Quantum Max Cut on a bipartite graph with 7 vertices and 12 edges

On 7 qubits, hᵢⱼ = (1 − SWAPᵢⱼ)/2 projects on a singlet. Bound the top eigenvalue λ of Σ hᵢⱼ over the 12 edges 1–2, 1–4, 1–6, 2–3, 2–5, 2–7, 3–4, 3–6, 4–5, 4–7, 5–6, 6–7.

Bounds are rounded outwards (lower ones down, upper ones up). Percentages come from the printed bounds, and the share of λ that the cut achieves is rounded down.

Any state's score bounds λ from below. A maximum cut, {1,3,5,7} | {2,4,6}, takes every edge, and scores 12/2 as a product state. Singlets on the matching 2–7, 3–6, 4–5 leave 1/4 on the other edges, and score 3 + 9/4 = 5.25.

From above, a star of d edges has Σh ≤ (d+1)/2, so the positive parts of 2⟨h⟩ − 1 form a fractional matching. Its dual, yᵢ + yⱼ ≥ 1 with y = 1 on {2,4,6} (0 elsewhere), gives λ ≤ (12 + 3)/2 = 7.5.

Squares of Hermitian operators are nonnegative, and expand by h² = h and {hᵢⱼ, hᵢₖ} = (hᵢⱼ + hᵢₖ − hⱼₖ)/2. Images are under the 144 symmetries generated by (5 7), (4 6), (3 5), (2 4) and (1 3).
  (5 − 2(h₁₂ + h₂₃ + h₂₅ + h₂₇))² = 25 − 10(h₁₂ + h₂₃ + h₂₅ + h₂₇) − 2(h₁₃ + h₁₅ + h₁₇ + h₃₅ + h₃₇ + h₅₇), weight 1, 3 images
The weighted sum is ≥ 0, with constant 3×25 = 75. Dropping non-edges, each coefficient of −h should reach 10:
  12 edges like 1–2: 10
So λ ≤ 75/10 = 7.5.

An eigenstate of total spin 1/2 attains this, so λ = 7.5 exactly. At level k of a hierarchy, a semidefinite program finds the best sum of squares of degree-k polynomials in Paulis or swaps:
  Pauli level 1 (3 moments): λ ≤ 12.0001, 60% off
  swap level 1 (8 moments): λ ≤ 7.50001, <0.001% off

Total spin 7/2 scores 0. For each lower total spin S, the top eigenvalue, and its bound from swap level 1 with ⟨hS²⟩ = S(S+1)⟨h⟩ imposed:
  S = 5/2, irrep [6,1], dimension 7 − 1 = 6: 3.5; bound 3.501
  S = 3/2, irrep [5,2], dimension 21 − 7 = 14: 6; bound 6.001
  S = 1/2, irrep [4,3], dimension 35 − 21 = 14: 7.5; bound 7.501
Only S = 1/2 has a bound reaching λ.

By the printed squares alone, the cut achieves 6/7.5 ≥ 80.0% of λ.